The second S° level of three bosons on a centre of charge 18, by projecting the repulsion

Three identical spinless bosons of unit mass and charge −1 move around a fixed charge Z = 18. In the continuum and in atomic units, H = Σᵢ(pᵢ²/2 − 18/rᵢ) + Σᵢ<ⱼ 1/rᵢⱼ. The sector S° has L = 0 and odd parity, with multiplets at E₁ ≤ E₂ ≤ …. Enclose E₂.

Bounds and ranges are rounded outwards (lower ends down, upper ends up), with the blocks' levels rounded down. The shares kept and each step's gap come from the printed numbers.

Without repulsion the orbitals lie at −162/n², and S° begins with 2p3p4p and 2p3d4d at −68.625; 2p3p5p and 2p3d5d at −64.98. So E₂ ≥ −68.625. As Z → ∞ the second level becomes 94.5% 2p3d4d and 5.5% 2p3p4p. The hydrogenic Slater integrals of 2p3d4d, in units of Z, are F⁰ = 207677/1953125, F² = 14502/390625, G¹ = 0.03737, G³ = 0.02180 for 2p3d; F⁰ = 14233/236196, F² = 773/59049, G¹ = 19120/1594323, G³ = 3920/531441 for 2p4d; F⁰ = 0.05330, F² = 0.01800, F⁴ = 0.009452, G⁰ = 0.005230, G² = 0.007196, G⁴ = 0.005864 for 3d4d.

For a projector P on pair functions, Cauchy–Schwarz gives 1/r₁₂ ≥ P(P r₁₂ P)⁻¹P (Bazley). With a single function this replaces ⟨1/r₁₂⟩ by 1/⟨r₁₂⟩. At Z = 18 the three pairs of 2p3d4d S° are:
pair | number | ⟨1/r₁₂⟩ | ⟨r₁₂⟩ | share kept
2p3d D° | 1 | F⁰ − F²/5 − G¹/5 + 3G³/35 = 1.679 | 0.6751 | 88%
2p4d D° | 1 | F⁰ − F²/5 − G¹/5 + 3G³/35 = 1.006 | 1.211 | 82%
3d4d Pᵉ | 1 | F⁰ + F²/7 − 4F⁴/21 − G⁰ − G²/7 + 4G⁴/21 = 0.8807 | 1.313 | 86%
Summed over pairs, that keeps 3.07 of a repulsion of 3.57. With 2p3p4p mixed in, the first-order repulsion is 0.19964Z = 3.59.

Let P cover all pairs from 2p–4p, 3d–4d, so that a boson outside this set feels no repulsion. Lower all omitted orbitals of each l to the first of them, written for instance ≥5p (Fox). This comparison Hamiltonian splits into blocks. The inner block, with all three in the set, has four states, starting at −65.8185 and −65.4092. The others have infinitely degenerate levels. Here are the lowest few, one for each symmetry of the core, which is named by its largest component:
2p3p Pᵉ + ≥5p: −57.1472 − 162/25 ≥ −63.6272
2p3d D° + ≥5d: −56.9529 − 162/25 ≥ −63.4329
2p + ≥4f, ≥4f: −40.5000 − 162/16 − 162/16 ≥ −60.7500
3d4d Fᵉ + ≥4f: −27.3749 − 162/16 ≥ −37.4999
No such block undercuts −65.4092, so E₂ ≥ −65.4092.

Next we add hydrogenic shells or compact orbitals r^(l+j) exp(−10.8r), j = 0, 1, …, whose one-boson levels are also replaced by lower bounds. Compact (1,1) means one s and one p in all. At each step E₂ lies above the lesser of the two block columns, and below full CI in the same orbitals, all verified in interval arithmetic. Gaps are relative to 3.4943, the best CI energy's rise above −68.625, and times leave out the integrals and the other moves.
step | added | states | inner block's second level | lowest other block | CI | gap | seconds | other moves tried, and their gaps
1 | 2p–4p, 3d–4d | 4 | −65.4092 | Pᵉ + ≥5p at −63.6272 | −65.0345 | 11% | 0.04 | –
2 | 5p, 5d | 16 | −65.3437 | Pᵉ + ≥6p at −61.6326 | −65.1035 | 6.9% | 0.02 | compact (1,1): 10%
3 | 6p, 6d | 40 | −65.3224 | 2p + ≥4f, ≥4f at −60.7500 | −65.1127 | 6.0% | 0.03 | compact (1,1): 6.6%
4 | 7p, 7d | 80 | −65.3121 | 2p + ≥4f, ≥4f at −60.7500 | −65.1159 | 5.6% | 0.03 | compact (1,1): 5.7%
5 | compact (1,1) | 105 | −65.3033 | 2p + ≥4f, ≥4f at −60.7500 | −65.1163 | 5.4% | 0.02 | 8p, 8d: 5.4%
6 | compact (2,2,1) | 176 | −65.2395 | 2p + ≥4f, ≥4f at −60.7500 | −65.1203 | 3.4% | 0.03 | 8p, 8d: 5.1%
7 | compact (3,3,2,1) | 294 | −65.1909 | 2p + ≥4f, ≥4f at −60.7500 | −65.1253 | 1.9% | 0.06 | 8p, 8d: 3.3%; 4f: 3.1%
8 | 4f | 324 | −65.1621 | Pᵉ + ≥8p at −59.5940 | −65.1262 | 1.0% | 0.08 | compact (5,4,3,2): 1.4%; 8p, 8d: 1.8%
9 | compact (5,4,3,2) | 515 | −65.1477 | Pᵉ + ≥8p at −59.5916 | −65.1290 | 0.54% | 0.07 | 8p, 8d: 0.99%; 5f: 0.87%
10 | compact (7,6,5,4,3) | 1316 | −65.1354 | Pᵉ + ≥8p at −59.5908 | −65.1307 | 0.13% | 0.2 | 8p, 8d: 0.52%; 5f: 0.49%
11 | 5f | 1464 | −65.1353 | Pᵉ + ≥8p at −59.5908 | −65.1307 | 0.13% | 0.1 | 8p, 8d: 0.13%
Thus −65.1353 ≤ E₂ ≤ −65.1307, from step 11.

These diagnostics are uncertified, and use unrounded values. The last CI state's repulsion of 3.39 comes mainly from the pair symmetries below. The fourth column is the share that the projection misses in each step's own CI state. The last is how far the second inner level, whichever state that then is, falls if this symmetry's repulsion is dropped.
symmetry | pairs | repulsion | missed at steps 1–11 | fall
D° | 1.89 | 2.41 | 10%, 6.8%, 6.0%, 5.6%, 5.4%, 2.6%, 0.72%, 0.39%, 0.29%, 0.066%, 0.065% | 0.438
Pᵉ | 1.11 | 0.980 | 11%, 6.6%, 5.9%, 5.6%, 5.2%, 4.5%, 4.3%, 2.0%, 0.93%, 0.28%, 0.28% | 0.851
In all 0.0043 is missed, 63% of it in Pᵉ pairs, against a last gap of 0.0046. Traces aside, the CI state (in brackets, the inner block's) has 1.112 (1.112) p and 1.887 (1.888) d bosons, and in unscreened orbitals it includes 92.4% (92.4%) 2p3d4d, 5.4% (5.4%) 2p3p4p and 1.7% (1.6%) 2p3d5d.

Only a core of unnatural parity couples with a free boson to S°. The S° continuum starts at the lowest Pᵉ level of two bosons, which a separate calculation puts in [−57.0591, −57.0590]. So E₂ is bound by 8.0716 to 8.0763. Step 11's other eigenvalues put E₁ in [−65.6047, −65.6038]. With the inner block's next level in place of its second, the lower bound on E₃ first clears −65.1307 at step 1, with −63.6272, and reaches −62.4360 at step 11, which proves E₃ − E₂ ≥ 2.6947.

Beyond first order, Δ = E₂ + (61/288)Z² − 0.19964Z lies in [−0.1039, −0.0992]. Projection and CI at other charges give:
Z = 6 (2p–7p, 3d–7d, 4f–5f + 25 compact): E₂ in [−6.5302, −6.5289], Δ in [−0.1031, −0.1017]
Z = 10 (2p–7p, 3d–7d, 4f–5f + 25 compact): E₂ in [−19.2867, −19.2843], Δ in [−0.1026, −0.1001]